Lower bounds from smaller clusters, for charges (+6, −2, −3, −1) of masses (10, 10, 1.5, 1)

Four point charges move in continuous three-dimensional space, with H = Σ pᵢ²/2mᵢ + Σᵢ<ⱼ qᵢqⱼ/rᵢⱼ and ħ = 1. Particles 1 to 4 have charges +6, −2, −3, −1 and masses 10, 10, 1.5, 1. E is the bottom of the spectrum, at zero total momentum. Labels such as 12 name groups of particles. Bound E by splitting H.

Bounds are rounded outwards (lower ones down, upper ones up). Gaps, and percentages of them, come from the printed numbers.

If H is split into pieces, E is at least the sum of their ground energies. An attraction −g/r with kinetic energy νk²/2, where the momentum k is conjugate to the separation, has the ground energy −g²/(2ν). An isolated pair has ν = 1/mᵢ + 1/mⱼ:
attracting pairs | g | ν | energy alone
12 | 12 | 0.2 | −360
13 | 18 | 23/30 | −211.3
14 | 6 | 1.1 | −16.36

Drop the repulsions (23, 24, 34) and divide each particle's kinetic energy equally among its attractions. Rounded down, the pairs get ν₁₂ = 2/15; ν₁₃ = 0.7; ν₁₄ = 31/30, so E ≥ −½[144/(2/15) + 324/0.7 + 36/(31/30)] ≥ −788.9. Better, particle 1 gives all to 12. Then ν₁₂ = 0.2; ν₁₃ = 2/3; ν₁₄ = 1, and E ≥ −½[144/0.2 + 324/(2/3) + 36/1] = −621.0.

At zero total momentum p₁ can be eliminated, and any combination Σcₙpₙ with cⱼ − cᵢ = 1 (and c₁ = 0) is conjugate to the separation of i and j. A semidefinite program picks
k₁₂ = p₂ + 0.316p₃ + 0.466p₄, ν₁₂ = 0.198
k₁₃ = 0.05p₂ + p₃ + 0.088p₄, ν₁₃ = 0.746
k₁₄ = 0.004p₂ + 0.005p₃ + p₄, ν₁₄ = 1.05
To three decimals, Σνk² is 0.2p₂² + 0.766p₃² + 1.099p₄² + 0.2p₂·p₃ + 0.2p₂·p₄ + 0.2p₃·p₄, and twice the kinetic energy is 0.2p₂² + 0.767p₃² + 1.1p₄² + 0.2p₂·p₃ + 0.2p₂·p₄ + 0.2p₃·p₄. Unrounded, the latter minus the former is positive semidefinite. So E ≥ −½[144/0.198 + 324/0.746 + 36/1.05] ≥ −598.0.

A triple can also keep part of a repulsion. Each takes a positive part of the kinetic form, which fixes its three ν (rounded here, with their shares of the isolated values; the rest of each is spent in triples that lack that pair). Its energy is at least inf (hφ)/φ for its Hamiltonian h and any φ > 0 (Barta). Here log φ is a polynomial of 255 terms in compactified distances, and Bernstein expansions verify the infimum. With optimized shares:
123: potential −11.64/r₁₂ − 17.1/r₁₃ + 6/r₂₃, with ν₁₂ = 0.1940 (97%), ν₁₃ = 0.7183 (94%), ν₂₃ = 0.7164 (93%). Its pair 12 alone would have −349.2, and the triple is above −447.31.
124: potential −0.36/r₁₂ − 2.16/r₁₄ + 2/r₂₄, with ν₁₂ = 0.006024 (3.0%), ν₁₄ = 0.216244 (20%), ν₂₄ = 0.223330 (20%). Its pair 14 alone would have −10.79, and the triple is above −11.64.
134: potential −0.9/r₁₃ − 3.84/r₁₄ + 3/r₃₄, with ν₁₃ = 0.04811 (6.3%), ν₁₄ = 0.83189 (76%), ν₃₄ = 0.82235 (49%). Its pair 14 alone would have −8.86, and the triple is above −9.16.
So E ≥ −447.31 − 11.64 − 9.16 ≥ −468.2.

From above, 200 correlated Gaussians give E ≤ −466.0, in ball arithmetic. Relative to that energy:
pieces | E ≥ | gap | seconds
pairs, equal shares | −788.9 | 69% | –
pairs, tuned shares | −621.0 | 33% | –
pairs, mixed momenta | −598.0 | 28% | 0.03
triples | −468.2 | 0.47% | 72
Thus −468.2 ≤ E ≤ −466.0, from the row for triples. Triples close 98% of the gap that pairs leave.

The rest is uncertified. The triples' own trial energies add up to −466.1, so up to about 95% of their gap comes from bounding them, and the rest from the splitting. With the repulsions dropped, the best triples would give about −596. In the Gaussian state the repulsion is 96.0 (23), 2.04 (24) and 3.03 (34), or 77% of the pairs' gap of 132.0. Each triple's mean in that state exceeds its bound. The last column is the loss, relative to |E|, of the best splitting without that triple and its copies.
triple | mean | excess, over all copies | loss without it
123 | −446.50 | 0.81 | 25%
124 | −10.78 | 0.86 | 0.92%
134 | −8.79 | 0.37 | 1.5%

The relaxations' optimal ⟨1/r⟩, beside the Gaussian state's:
pairs | coupling | pairs' optimum | triples' optimum | Gaussians
12 | −12 | 60.6 | 59 | 58.9
13 | −18 | 24.1 | 18 | 17.8
14 | −6 | 5.71 | 1.1 | 1.02
23 | +6 | dropped | 16 | 16.0
24 | +2 | dropped | 1.1 | 1.02
34 | +3 | dropped | 1.0 | 1.01